Casimir bounds for Fe₇ as a 7-site fragment of the honeycomb lattice

All 7 sites are Fe³⁺ (s = 5/2). H = Σ J Sᵢ·Sⱼ over 6 bonds (model values, cm⁻¹):
J = 30 on 1–3, 2–5, 3–4, 3–6, 5–6, 6–7
Bound E₀, the lowest of its 279,936 energies, by splitting H into solvable pieces.

Bounds are rounded outwards (lower ones down, upper ones up). Gaps, the slack and its shares come from the printed numbers.

If H is a sum of pieces, E₀ is at least the sum of their lowest eigenvalues. S(A) sums the spins on the sites A, so S(A)² = Σ s(s+1) + 2Σ Sᵢ·Sⱼ. Two such spins of sizes a and b, coupled to c (written a ⊗ b → c), have S(A)·S(B) = [c(c+1) − a(a+1) − b(b+1)]/2. Images are under (1 4).

Minimizing each bond, E₀ ≥ −6×30×(5/2)×(5/2 + 1) = −1575. That would need S₃·S(1,4,6) = −3×8.75 = −26.25, below its minimum −21.25.

A star is a site with some of its neighbours. A linear program shares the couplings among stars:
  30 S₃·S(1,4,6) ≥ −30×(5/2)×(15/2 + 1) = −637.5
  30 S₅·S(2,6) ≥ −30×(5/2)×(5 + 1) = −450
  30 S₆·S₇ ≥ −30×(5/2)×(5/2 + 1) = −262.5
So E₀ ≥ −637.5 − 450 − 262.5 = −1350.

Any state's mean energy bounds E₀ from above. A collinear state with 3, 5, 7 down satisfies every bond and gives −6×187.5 = −1125. In a coupled state Sᵢ acts as gᵢS(A) (projection theorem), with g = 1 at first. Joining A to B adds the energy K times the product S(A)·S(B), where K = Σ J gᵢgⱼ over the bonds between them:
  Align S(1,4,6) to 15/2: g = 1/3.
  Align S(3,7) to 5: g = 1/2.
  S(1,4,6) with S(3,7), 15/2 ⊗ 5 → 5/2: product (8.75 − 63.75 − 30)/2 = −42.5, K = 4×30×(1/3)×(1/2) = 20, energy −850; g scales by (63.75 − 42.5)/8.75 = 17/7 and −10/7.
  S(1,3,4,6,7) with S₂, 5/2 ⊗ 5/2 → 5: product (30 − 8.75 − 8.75)/2 = 6.25, K = 0, energy 0; g scales by 1/2 and 1/2.
  S(1,2,3,4,6,7) with S₅, 5 ⊗ 5/2 → 5/2: product (8.75 − 30 − 8.75)/2 = −15, K = 30×(1/2) + 30×(17/42) = 190/7, energy −2850/7.
So E₀ ≤ −850 − 2850/7 = −8800/7, with S = 5/2.

method | certified E₀ | relative gap to −1285.7
6 bonds | ≥ −1575.0 | 23%
+ 9 stars | ≥ −1350.0 | 5.0%
+ mixtures of S(A)², S(B)², S(A)·S(B) (<0.1 s) | ≥ −1350.0 | 5.0%
SDP, ⟨O†O⟩ ≥ 0 for O linear in the spins (16 moments, <0.1 s) | ≥ −1575.1 | 23%
SDP, O quadratic (167 moments, <0.1 s) | ≥ −1287.8 | 0.16%
collinear | ≤ −1125.0 | 12%
coupled | ≤ −1257.1 | 2.2%
matrix-product state (31 multiplets kept, S = 5/2, 1 s) | ≤ −1285.7 | 0

Uncertified ⟨Sᵢ·Sⱼ⟩, averaged over images, in the matrix-product state (coupled state in brackets): −7.24 (−7.08) on 1–3, −7.84 (−7.50) on 2–5, −6.40 (−7.08) on 3–6, −6.68 (−6.07) on 5–6, −7.46 (−7.08) on 6–7. The last split's slack, −1285.7 + 1350 = 64.3, divides among its pieces by how far their means in that state (from unrounded correlations) exceed their minima:
piece | mean | minimum | share with images
30 S₆·S₇ | −223.7 | −262.5 | 60%
30 S₅·S(2,6) | −435.6 | −450 | 22%
30 S₃·S(1,4,6) | −626.4 | −637.5 | 17%
Rounding makes the shares total 99%.